A particle in an octomino

· A B ·
· · C ·
D E F G
H · · ·

A to H are unit squares. Bound the lowest eigenvalue λ of the continuum −∇² in the lettered region, with ψ = 0 on its walls. Is the five-point finite-difference eigenvalue a bound here?

Bounds are rounded outwards (lower ones down, upper ones up). Gaps and percentages come from the printed bounds.

Enlarging the region lowers λ, so the enclosing 4×4 box gives λ ≥ π²(1/16 + 1/16) ≥ 1.233. Rounding it into a disc of the same area 8 also lowers it (Faber–Krahn), so λ ≥ 2.4048²π/8 ≥ 2.271. Along a wall-to-wall chord of length ℓ, the kinetic energy is at least π²/ℓ² per unit probability. Summed over the axis-parallel chords through a point, 1/ℓ² is 1/16 + 1/9 = 25/144 in F; 1/16 + 1/4 = 5/16 in D; 1/9 + 1/4 = 13/36 in B; 1/16 + 1 = 17/16 in E and G; 1/9 + 1 = 10/9 in C; 1/4 + 1 = 5/4 in A and H. So λ ≥ 25π²/144 ≥ 1.713.

The inscribed 4×1 rectangle DEFG gives λ ≤ 17π²/16 ≤ 10.49. A better trial state mixes the normalized ground states of four rectangles, each extended by zero: u₁ on DEFG (4×1, level 10.49), u₂ on BCF (1×3, level 10.97), u₃ on AB (2×1, level 12.34) and u₄ on DH (1×2, level 12.34). Where they overlap, (∫uᵢuⱼ, ∫∇uᵢ·∇uⱼ) is (0.207, 0.356) for u₁u₂; (0.144, 0.445) for u₁u₄; (0.214, 0.767) for u₂u₃. These are rounded to the safe side, and ψ = 10u₁ + 9u₂ + 3u₃ + 2u₄ has ∫ψ² ≥ 248.576 and ∫|∇ψ|² ≤ 2221.288, so λ ≤ 8.937.

Hersch's method gives each shared edge its own number p, and adds p∫ψ² over that edge to the energy on one side and −p∫ψ² on the other, which changes nothing in total. Each square then separates into intervals with these Robin coefficients at their ends (∞ at walls), and λ is at least the lowest square's level. The table gives each interval's two coefficients and its ground state, with rounded constants and coordinates measured within the square, and adds up the exact levels, each rounded down.

square | x ends: ground state | y ends: ground state | level ≥
A | (∞, −1.7): sinh(1.55x) | (∞, ∞): sin(πy) | −2.42 + 9.86 = 7.44
B | (1.7, ∞): sin(2.22(1−x)) | (0, ∞): cos(πy/2) | 4.94 + 2.46 = 7.40
C | (∞, ∞): sin(πx) | (−1.5, 0): cosh(1.62(1−y)) | 9.86 − 2.64 = 7.22
D | (∞, 0): sin(πx/2) | (1.7, ∞): sin(2.22(1−y)) | 2.46 + 4.94 = 7.40
E | (0, −1.5): cosh(1.62x) | (∞, ∞): sin(πy) | −2.64 + 9.86 = 7.22
F | (1.5, 1.7): cos(1.58x − 0.76) | (∞, 1.5): sin(2.17y) | 2.49 + 4.72 = 7.21
G | (−1.7, ∞): sinh(1.55(1−x)) | (∞, ∞): sin(πy) | −2.42 + 9.86 = 7.44
H | (∞, ∞): sin(πx) | (∞, −1.7): sinh(1.55y) | 9.86 − 2.42 = 7.44

Hence λ ≥ 7.21, set by F. Subdividing tightens this. Each row below uses the optimal p on its grid for the lower bound, and Rayleigh–Ritz with piecewise biquadratic functions for the upper one. Graded parts grow as 1:3:5:… from both ends.

parts per side | numbers p | functions | lower | upper | gap/upper | time
1 | 7 | 15 | 7.26 | 8.19 | 11% | 8 ms
2 equal | 46 | 93 | 7.38 | 8.05 | 8.3% | 20 ms
4 equal | 220 | 441 | 7.64 | 7.97 | 4.1% | 30 ms
8 equal | 952 | 1905 | 7.79 | 7.94 | 1.9% | 0.1 s
8 graded | 952 | 1905 | 7.860 | 7.928 | 0.86% | 0.1 s
16 graded | 3952 | 7905 | 7.905 | 7.925 | 0.25% | 0.4 s

The certificate's 7.21 closes 87% of the gap between Faber–Krahn's 2.271 and the upper bound 7.925.

On a box, the five-point Laplacian always underestimates λ. On this region it gives, in floating point:

spacing | inner points | eigenvalue | verdict
1/2 | 15 | 7.646 | too low
1/3 | 46 | 7.985 | too high
1/4 | 93 | 8.042 | too high
1/6 | 235 | 8.039 | too high
1/8 | 441 | 8.019 | too high
1/12 | 1045 | 7.990 | too high
1/16 | 1905 | 7.973 | too high
1/24 | 4393 | 7.955 | too high

It errs on both sides, so it is no bound of either kind.